Borromean windows of AABC and its parts, in barrier-ringed wells

Particles move in the three-dimensional continuum at zero total momentum, with H = Σkᵢpᵢ² + gΣxᵢⱼ v(rᵢⱼ), p = −i∇ and v(r) = −exp(−r²) + 0.1 exp(−(r/2)²). Here k = ħ²/2m is 1/4 for A, 1/5 for B and 1 for C, and x is 0.89 for AA, 1 for AB, 2.8 for AC and 2.7 for BC. Like particles are bosons. For AAB, AAC, ABC and AABC, numbered as written, bound the critical g above which H has negative spectrum. Which can be bound while none of their parts is?

Bounds are rounded outwards (lower ones down, upper ones up), which can only narrow a proved window. The table's ratios come from the printed bounds, and are also rounded outwards.

Counting nodes at zero energy shows that p² + gv first binds at g₀ ∈ [3.879, 3.8791]. So a pair binds at g₀(kᵢ + kⱼ)/x, which is in [2.179, 2.180] for AA, [1.745, 1.746] for AB, [1.731, 1.732] for AC and [1.724, 1.725] for BC.
If the kinetic energy T is at least Σaᵢⱼpᵢⱼ², with each pᵢⱼ conjugate to rᵢⱼ, then H ≥ 0 for g ≤ g₀ min(a/x). The naive shares (kᵢ + kⱼ)/(number of bodies − 1) drop each pair's overall motion, and Hall and Post's (kᵢ + kⱼ)(mᵢ + mⱼ)/Σm do not. Better still, take a simplex with squared edges Dᵢⱼ, put (Dⱼₗ − Dᵢₗ)/2Dᵢⱼ of each spectator's pₗ into pᵢⱼ, match T whenever pᵢ = −pⱼ and the rest vanish, and tune D until a is nearly proportional to x. Shares and their equations are exact rationals, used unrounded, and decimals of a/x are rounded down. In the other direction, a trial state has negative energy above g = ⟨T⟩/⟨−Σxv⟩.

AAB. For AA and AB, the naive a/x = (0.2808, 9/40) gives 0.872, and Hall and Post's (0.3457, 0.3115) gives 1.208. Edges D₁₂ = 15 and D₁₃ = 13 give p₁₂ = (p₁ − p₂)/2 and p₁₃ = (p₁ − p₃)/2 − (1/13)p₂. Matching needs
a₁₂ + 0.6657 a₁₃ ≈ 0.5
(1/4) a₁₂ + 1.1790 a₁₃ ≈ 0.45
so T ≈ 0.2863 p₁₂² + 0.3210 (p₁₃² + p₂₃²). Now a/x ≥ (0.3217, 0.3209), and nothing binds up to 1.244. A Gaussian with ⟨r²⟩ ≈ (2.17, 1.92) has ⟨T⟩ ≤ 1.048 and ⟨Σxv⟩ ≤ −0.6247, so its energy is negative from g = 1.678.

AAC. For AA and AC, the naive a/x = (0.2808, 0.2232) gives 0.865, and Hall and Post's (0.4993, 0.2480) gives 0.961. Edges D₁₂ = 14 and D₁₃ = 19 give p₁₂ = (p₁ − p₂)/2 and p₁₃ = (p₁ − p₃)/2 + (5/38)p₂. Matching needs
a₁₂ + 0.2715 a₁₃ ≈ 0.5
(1/4) a₁₂ + 1.3989 a₁₃ ≈ 1.25
so T ≈ 0.2706 p₁₂² + 0.8452 (p₁₃² + p₂₃²). Now a/x ≥ (0.3039, 0.3018), and nothing binds up to 1.170. A Gaussian with ⟨r²⟩ ≈ (1.61, 2.08) has ⟨T⟩ ≤ 2.211 and ⟨Σxv⟩ ≤ −1.397, so its energy is negative from g = 1.583.

ABC. For AB, AC and BC, the naive a/x = (9/40, 0.2232, 2/9) gives 0.862, and Hall and Post's (0.4050, 0.2232, 4/15) gives 0.865. Edges D₁₂ = 41, D₁₃ = 65 and D₂₃ = 63 give p₁₂ = (p₁ − p₂)/2 − (1/41)p₃, p₁₃ = (p₁ − p₃)/2 + (11/65)p₂ and p₂₃ = (p₂ − p₃)/2 + (4/21)p₁. Matching needs
a₁₂ + 0.1094 a₁₃ + 0.0958 a₂₃ ≈ 0.45
0.2750 a₁₂ + a₁₃ + 0.4768 a₂₃ ≈ 1.25
0.2262 a₁₂ + 0.4479 a₁₃ + a₂₃ ≈ 1.2
so T ≈ 0.2880 p₁₂² + 0.8007 p₁₃² + 0.7762 p₂₃². Now a/x ≥ (0.2880, 0.2859, 0.2874), and nothing binds up to 1.109. A Gaussian with ⟨r²⟩ ≈ (1.51, 2.16, 2.11) has ⟨T⟩ ≤ 2.096 and ⟨Σxv⟩ ≤ −1.390, so its energy is negative from g = 1.508.

AABC. For AA, AB, AC and BC, the naive a/x = (0.1872, 3/20, 0.1488, 4/27) gives 0.574, and Hall and Post's (0.3210, 0.2892, 0.1594, 4/21) gives 0.618. Edges D₁₂ = 57, D₁₃ = 51, D₁₄ = 78 and D₃₄ = 74 give p₁₂ = (p₁ − p₂)/2, p₁₃ = (p₁ − p₃)/2 − (1/17)p₂ − (2/51)p₄, p₁₄ = (p₁ − p₄)/2 + (7/52)p₂ + (23/156)p₃ and p₃₄ = (p₃ − p₄)/2 + (27/148)(p₁ + p₂). Matching needs
a₁₂ + 0.6246 a₁₃ + 0.2670 a₁₄ ≈ 0.5
(1/4) a₁₂ + 1.1946 a₁₃ + 0.1245 a₁₄ + 0.1008 a₃₄ ≈ 0.45
(1/4) a₁₂ + 0.2911 a₁₃ + 1.4027 a₁₄ + 0.4657 a₃₄ ≈ 1.25
0.4246 a₁₃ + 0.8383 a₁₄ + a₃₄ ≈ 1.2
so T ≈ 0.1979 p₁₂² + 0.2214 (p₁₃² + p₂₃²) + 0.6134 (p₁₄² + p₂₄²) + 0.5917 p₃₄². Now a/x ≥ (0.2223, 0.2214, 0.2190, 0.2191), and nothing binds up to 0.849. A Gaussian with ⟨r²⟩ ≈ (1.74, 1.59, 2.22, 2.12) has ⟨T⟩ ≤ 2.763 and ⟨Σxv⟩ ≤ −2.392, so its energy is negative from g = 1.156.

Sums of correlated Gaussians (their number and time in brackets) give upper bounds. The last column is the critical g relative to the g at which one of the cluster's pairs first binds, so it is at most 1.
cluster | critical g ≥ | ≤, small basis | ≤, large basis | ratio
AAB | 1.244 | 1.450 (8, 0.1 s) | 1.447 (32, 1.3 s) | [0.712, 0.830]
AAC | 1.170 | 1.367 (8, 0.1 s) | 1.364 (32, 1.1 s) | [0.675, 0.788]
ABC | 1.109 | 1.303 (8, 0.1 s) | 1.297 (32, 0.6 s) | [0.642, 0.753]
AABC | 0.849 | 1.041 (10, 0.3 s) | 1.038 (48, 5.1 s) | [0.492, 0.603]
AAB is bound with no bound part for 1.447 < g ≤ 1.745. AAC is bound with no bound part for 1.364 < g ≤ 1.731. ABC is bound with no bound part for 1.297 < g ≤ 1.724. AABC is bound with no bound part for 1.038 < g ≤ 1.109.